Be₂⁷⁺ at a bond length of 6, lowest δg state: bounding the mean square of z from both sides by a moment bootstrap

An electron moves around two fixed nuclei on the z axis: A, of charge 4, at z = −3, and B, of charge 4, at z = 3. Its distances are a from A and b from B. E is the lowest level with angular momentum 2 about the z axis. In atomic units, without the constant Coulomb energy between A and B,
  H = −∇²/2 + V, with V = −4/a − 4/b.
Take it as known from a trial state that E ≤ −1.565983. The trial state's other means are not bounds, however. The task is to bound the mean square of z in the exact state, without a basis set.

Use the prolate spheroidal coordinates λ = (a + b)/6 and μ = (a − b)/6, and let p = λ² − μ², so that λ ≥ 1, −1 ≤ μ ≤ 1 and V = −8λ/(3p). The lowest state is unique and has no nodes beyond those that its symmetry forces, so it is χ times a function of λ and μ that is even in μ, where χ = (x + iy)². As ∇²χ = 0, ∇²(χf) = χΔf, where Δf = ∇²f + 2∇χ·∇f/χ. Then
  |∇λ|² = (λ² − 1)/(9p), |∇μ|² = (1 − μ²)/(9p), ∇λ·∇μ = 0, Δλ = 2λ/(3p), Δμ = −2μ/(3p).
The quantity to bound is the mean of O = 9λ²μ². In the trial state, which comes from a large variational calculation, this mean is about 6.5 (computed).

Let ψ be the lowest state, ⟨X⟩ the mean of X with weight |ψ|², and g = ∇ ln(ψ/χ). For any function f, ⟨f(H − E)⟩ = 0, which after integrating by parts reads
  ⟨f|g|²/2 + f(V − E) − Δf/4⟩ = 0.
For any vector field Y, integrating by parts gives
  ⟨Y·g + div Y/2⟩ = 0,
where div includes the weight |χ|², so that div(h∇v) = ∇h·∇v + hΔv. Here Y and ∇f must stay bounded near the charges, have no jumps, and grow at most like a power, so that no boundary term is left. The bootstrap keeps a few of these identities, forgets that they come from a wave function, and allows any probability distribution of the configuration and of g that satisfies them. The bound is the most extreme mean of any allowed distribution. An identity that this distribution already satisfies can't improve it alone. One that it violates may not either, if other distributions tie with it. To prove a bound, add the identities with multipliers, so that f and Y become sums. Completing the square in g gives
  ⟨f(V − E) − Δf/4 + div Y/2 − |Y|²/(2f)⟩ ≤ 0, provided that f ≥ 0.
As f ≥ 0, this stays true with E raised to −1.565983. Call the function in these brackets U. Then if O + U ≥ C everywhere, ⟨O⟩ ≥ C, and if O − U ≤ C everywhere, ⟨O⟩ ≤ C. “Proved” means that this was verified rigorously for all configurations by Bernstein subdivision. Proved bounds are rounded outwards. Limits are for ε → 0⁺, and a vanishing probability can still add to a mean that is large there. The distributions are rounded, so they meet even the kept identities only to within about 3% of their terms.

Each round scans a list of 26 simple identities for single additions, taking each f with its matching Y. It also looks for groups, by adding all the identities up to some degree and, if they gain, dropping the least useful in turn. It sets aside additions that gain too little, are numerically doubtful, or would bring more than 6 new identities or 14 in all. Of the rest it keeps the one with the largest estimate of ln(old gap/new gap)/(n + 1), even if another has a better bound. Here n is the number of identities added, and the gap is to the trial state's mean of O. Any other additions shown are picked afterwards, and only if their bounds are worse and don't nearly tie. The tests on the distributions also come afterwards, and play no part in the choice.

First the lower bound. Start with (1) and (2):
  (1) f = 1: ⟨|g|²⟩/2 − 8⟨λ/p⟩/3 − E = 0.
  (2) Y = ∇λ: ⟨∇λ·g⟩ + ⟨λ/p⟩/3 = 0.
These alone give nothing beyond the range of O itself (computed).

Round 1. Some of the candidate identities:
  (3) Y = μ∇μ: ⟨μ∇μ·g⟩ + ⟨1/p⟩/18 − 7⟨μ²/p⟩/18 = 0.
  (4) f = λ: ⟨λ|g|²⟩/2 − ⟨λ/p⟩/6 − 8⟨λ²/p⟩/3 − E⟨λ⟩ = 0.
  (5) Y = λ∇λ: ⟨λ∇λ·g⟩ + 7⟨λ²/p⟩/18 − ⟨1/p⟩/18 = 0.
  (6) Y = μ²∇λ: ⟨μ²∇λ·g⟩ + ⟨λμ²/p⟩/3 = 0.
  (7) f = λ²: ⟨λ²|g|²⟩/2 + ⟨1/p⟩/18 − 7⟨λ²/p⟩/18 − 8⟨λ³/p⟩/3 − E⟨λ²⟩ = 0.
  (8) Y = λ²∇λ: ⟨λ²∇λ·g⟩ + 4⟨λ³/p⟩/9 − ⟨λ/p⟩/9 = 0.
Adding identities to those kept so far would give (computed):
  (3): ⟨O⟩ ≥ 2.5
  (4) and (5): ⟨O⟩ ≥ 0.6
  (6): ⟨O⟩ ≥ 1.1
  (7) and (8): ⟨O⟩ ≥ 0.6
Keep (3). With f = 53.5 and Y = 250∇λ − 200μ∇μ, ⟨O⟩ ≥ 2.4 is proved.
The allowed distribution with the smallest ⟨O⟩ is about this one (computed), which no wave function has:
  probability 0.55 at λ = 1.8, μ = 0 (in the midplane), with g = −4.67∇λ
  probability 0.45 at λ = 1.17, μ = 0.68 (1.5 from B), with g = −4.67∇λ + 2.54∇μ

Round 2. Some of the candidate identities, tested on this distribution with E = −1.565983:
  (9) Y = λμ∇μ: ⟨λμ∇μ·g⟩ + ⟨λ/p⟩/18 − 7⟨λμ²/p⟩/18 = 0.
    Here the left side is 0.060 + 0.049 − 0.104 ≈ 0.005.
  (7) as above.
    Here the left side is 1.93 + 0.04 − 0.48 − 4.76 + 3.76 ≈ 0.49.
  (8) as above.
    Here the left side is −0.769 + 0.793 − 0.098 ≈ −0.074.
  (6) as above.
    Here the left side is −0.0439 + 0.0895 ≈ 0.0456.
  (4) as above.
    Here the left side is 1.20 − 0.15 − 3.28 + 2.37 ≈ 0.14.
  (5) as above.
    Here the left side is −0.466 + 0.478 − 0.037 ≈ −0.025.
Adding identities to those kept so far would give (computed):
  (9): ⟨O⟩ ≥ 3.7
  (7) and (8): ⟨O⟩ ≥ 3.6
  (6): ⟨O⟩ ≥ 4.0
  (4) and (5): ⟨O⟩ ≥ 3.6
Keep (6). With f = 43 and Y = (187 + 60μ²)∇λ − 130μ∇μ, ⟨O⟩ ≥ 3.9 is proved.
The allowed distribution with the smallest ⟨O⟩ is about this one (computed), which no wave function has:
  probability 0.648 at λ = 1.33, μ = 0.59 (2.2 from B), with g = −4.83∇λ + 1.78∇μ
  probability 0.33 at λ = 1.45, μ = 0 (in the midplane), with g = −4.35∇λ
  probability 0.022 at λ = 1.44, μ = 1 (on the axis, 1.3 from B), with g = −5.74∇λ + 3.02∇μ

Round 3. Some of the candidate identities, tested on this distribution with E = −1.565983:
  (4) as above.
    Here the left side is 1.00 − 0.14 − 3.14 + 2.15 ≈ −0.13.
  (7) as above.
    Here the left side is 1.36 + 0.04 − 0.46 − 4.30 + 2.95 ≈ −0.41.
  (5) as above.
    Here the left side is −0.392 + 0.459 − 0.035 ≈ 0.032.
  (10) f = μ²: ⟨μ²|g|²⟩/2 − ⟨1/p⟩/18 + 7⟨μ²/p⟩/18 − 8⟨λμ²/p⟩/3 − E⟨μ²⟩ = 0.
    Here the left side is 0.217 − 0.035 + 0.070 − 0.642 + 0.388 ≈ −0.002.
Adding identities to those kept so far would give (computed):
  (4) and (7): ⟨O⟩ ≥ 4.56
  (4) and (5): ⟨O⟩ ≥ 4.27
  (10): no gain (meaning under about 1% of what is left to gain)
Keep (4) and (7). Leaving one of them out would give, for example (computed):
  (4) alone: no gain
  (7) alone: no gain
With f = 66.6 − 17λ + 4λ² and Y = (217 + 80μ²)∇λ − 170μ∇μ, ⟨O⟩ ≥ 4.52 is proved.
The allowed distribution with the smallest ⟨O⟩ is left out, because once rounded it would make an addition that gains look useless.

Round 4. Some of the candidate identities:
  (11) f = μ⁶: ⟨μ⁶|g|²⟩/2 − 5⟨μ⁴/p⟩/6 + 11⟨μ⁶/p⟩/6 − 8⟨λμ⁶/p⟩/3 − E⟨μ⁶⟩ = 0.
  (12) Y = μ⁶∇λ: ⟨μ⁶∇λ·g⟩ + ⟨λμ⁶/p⟩/3 = 0.
  (13) f = λμ²: ⟨λμ²|g|²⟩/2 − ⟨λ/p⟩/18 + 2⟨λμ²/p⟩/9 − 8⟨λ²μ²/p⟩/3 − E⟨λμ²⟩ = 0.
  (14) Y = λμ²∇λ: ⟨λμ²∇λ·g⟩ + 7⟨λ²μ²/p⟩/18 − ⟨μ²/p⟩/18 = 0.
Adding identities to those kept so far would give (computed):
  (5): no gain
  (11) and (12): ⟨O⟩ ≥ 4.97
  (13) and (14): ⟨O⟩ ≥ 4.59
  (9): ⟨O⟩ ≥ 4.67
  (10): ⟨O⟩ ≥ 4.64
Keep (11) and (12). Leaving one of them out would give, for example (computed):
  (11) alone: ⟨O⟩ ≥ 4.62
  (12) alone: ⟨O⟩ ≥ 4.67
With f = 75.8 − 18λ + 4λ² − 42μ⁶ and Y = (250 + 95μ² − 250μ⁶)∇λ − 210μ∇μ, ⟨O⟩ ≥ 4.92 is proved.

Now the upper bound. Start with (1) and (2).
No bound is found with these alone, so the search first adds (7) and (8).
With f = 10λ² − 9.9 and Y = (20λ² − 8)∇λ, ⟨O⟩ ≤ 38 is proved.

Round 1. Some of the candidate identities:
  (15) Y = λ²μ∇μ: ⟨λ²μ∇μ·g⟩ + ⟨λ²/p⟩/18 − 7⟨λ²μ²/p⟩/18 = 0.
Adding identities to those kept so far would give (computed):
  (3): ⟨O⟩ ≤ 15.2
  (4) and (5): ⟨O⟩ ≤ 31.4
  (6) and (10): no gain
  (5): ⟨O⟩ ≤ 35.7
  (15): ⟨O⟩ ≤ 12.1
Keep (15). With f = 15.4λ² − 0.2 and Y = (20 + 60λ²)∇λ − 90λ²μ∇μ, ⟨O⟩ ≤ 12.2 is proved.
The allowed distribution with the largest ⟨O⟩ is about this one (computed), which no wave function has:
  probability 0.965 at λ = 1.36, μ = 0.74 (1.9 from B), with g = −4.63∇λ + 4.36∇μ
  probability 0.035 at λ = 3.3, μ = 1 (on the axis, 6.9 from B), with g = −4.02∇λ + 5.85∇μ

Round 2. Some of the candidate identities, tested on this distribution with E = −1.565983:
  (6) as above.
    Here the left side is −0.193 + 0.188 ≈ −0.005.
  (4) as above.
    Here the left side is 1.61 − 0.17 − 3.76 + 2.24 ≈ −0.08.
  (5) as above.
    Here the left side is −0.492 + 0.548 − 0.041 ≈ 0.015.
  (16) Y = λ²μ²∇λ: ⟨λ²μ²∇λ·g⟩ + 4⟨λ³μ²/p⟩/9 − ⟨λμ²/p⟩/9 = 0.
    Here the left side is −0.498 + 0.510 − 0.063 ≈ −0.051.
  (3) as above.
    Here the left side is 0.120 + 0.041 − 0.159 ≈ 0.002.
  (17) f = λ²μ²: ⟨λ²μ²|g|²⟩/2 − ⟨λ²/p⟩/18 + ⟨μ²/p⟩/18 − 8⟨λ³μ²/p⟩/3 − E⟨λ²μ²⟩ = 0.
    Here the left side is 1.46 − 0.08 + 0.02 − 3.06 + 2.13 ≈ 0.47.
Adding identities to those kept so far would give (computed):
  (6): ⟨O⟩ ≤ 11.9
  (4) and (5): ⟨O⟩ ≤ 11.7
  (5): ⟨O⟩ ≤ 11.7
  (3): ⟨O⟩ ≤ 11.7
  (16) and (17): ⟨O⟩ ≤ 8.2
Keep (16) and (17). Leaving one of them out would give, for example (computed):
  (16) alone: ⟨O⟩ ≤ 11.4
  (17) alone: ⟨O⟩ ≤ 10.2
With f = −2.4 + 13λ² + 19.4λ²μ² and Y = (−4 + 67λ² + 80λ²μ²)∇λ − 110λ²μ∇μ, ⟨O⟩ ≤ 8.29 is proved.
The allowed distribution with the largest ⟨O⟩ is about this one (computed), which no wave function has:
  probability 0.825 at λ = 1.46, μ = 0.6 (2.6 from B), with g = −4.98∇λ + 3.5∇μ
  probability 0.088 at λ = 1, μ = 0.63 (between A and B, 1.1 from B), with g = −5.18∇λ + 3.79∇μ
  probability 0.087 at λ = 1.68, μ = 1 (on the axis, 2.0 from B), with g = −4.61∇λ + 3.49∇μ
  probability 0.18ε at λ = 1 + ε, μ = 1 (at B), with g = −4.77∇λ + 3.67∇μ

Round 3. Some of the candidate identities, tested on this distribution with E = −1.565983:
  (5) as above.
    Here the left side is −0.501 + 0.530 − 0.042 ≈ −0.013.
  (4) as above.
    Here the left side is 1.60 − 0.17 − 3.64 + 2.25 ≈ 0.04.
  (9) as above.
    Here the left side is 0.125 + 0.055 − 0.184 ≈ −0.004.
  (3) as above.
    Here the left side is 0.093 + 0.042 − 0.141 ≈ −0.006.
  (18) Y = λμ³∇μ: ⟨λμ³∇μ·g⟩ + ⟨λμ²/p⟩/6 − ⟨λμ⁴/p⟩/2 = 0.
    Here the left side is 0.046 + 0.079 − 0.141 ≈ −0.016.
Adding identities to those kept so far would give (computed):
  (5): ⟨O⟩ ≤ 8.18
  (4) and (5): ⟨O⟩ ≤ 8.14
  (9): ⟨O⟩ ≤ 8.15
  (3): ⟨O⟩ ≤ 8.05
  (18): ⟨O⟩ ≤ 7.71
Keep (18). With f = 5.7 + 3.4λ² + 33λ²μ² and Y = (35 + 16λ² + 150λ²μ²)∇λ + (−80λ²μ − 70λμ³)∇μ, ⟨O⟩ ≤ 7.76 is proved.
The allowed distribution with the largest ⟨O⟩ is about this one (computed), which no wave function has:
  probability 0.456 at λ = 1.58, μ = 0.46 (3.4 from B), with g = −4.88∇λ + 3.25∇μ
  probability 0.45 at λ = 1.2, μ = 0.71 (1.5 from B), with g = −4.83∇λ + 3.24∇μ
  probability 0.094 at λ = 1.78, μ = 1 (on the axis, 2.3 from B), with g = −4.63∇λ + 3.12∇μ

Round 4. Some of the candidate identities, tested on this distribution with E = −1.565983:
  (10) as above.
    Here the left side is 0.42 − 0.04 + 0.13 − 1.16 + 0.65 ≈ 0.00.
  (6) as above.
    Here the left side is −0.140 + 0.145 ≈ 0.005.
  (4) as above.
    Here the left side is 1.47 − 0.16 − 3.54 + 2.24 ≈ 0.01.
  (5) as above.
    Here the left side is −0.478 + 0.516 − 0.040 ≈ −0.002.
Adding identities to those kept so far would give (computed):
  (6) and (10): ⟨O⟩ ≤ 6.96
  (4) and (5): ⟨O⟩ ≤ 7.69
Keep (6) and (10). Leaving one of them out would give, for example (computed):
  (10) alone: no gain
  (6) alone: ⟨O⟩ ≤ 7.64
With f = −0.02 + 4.17λ² + 36μ² + 32.7λ²μ² and Y = (0.3 + 22λ² + 170μ² + 150λ²μ²)∇λ + (−70λ²μ − 140λμ³)∇μ, ⟨O⟩ ≤ 6.98 is proved.

Together, 4.92 ≤ ⟨O⟩ ≤ 6.98.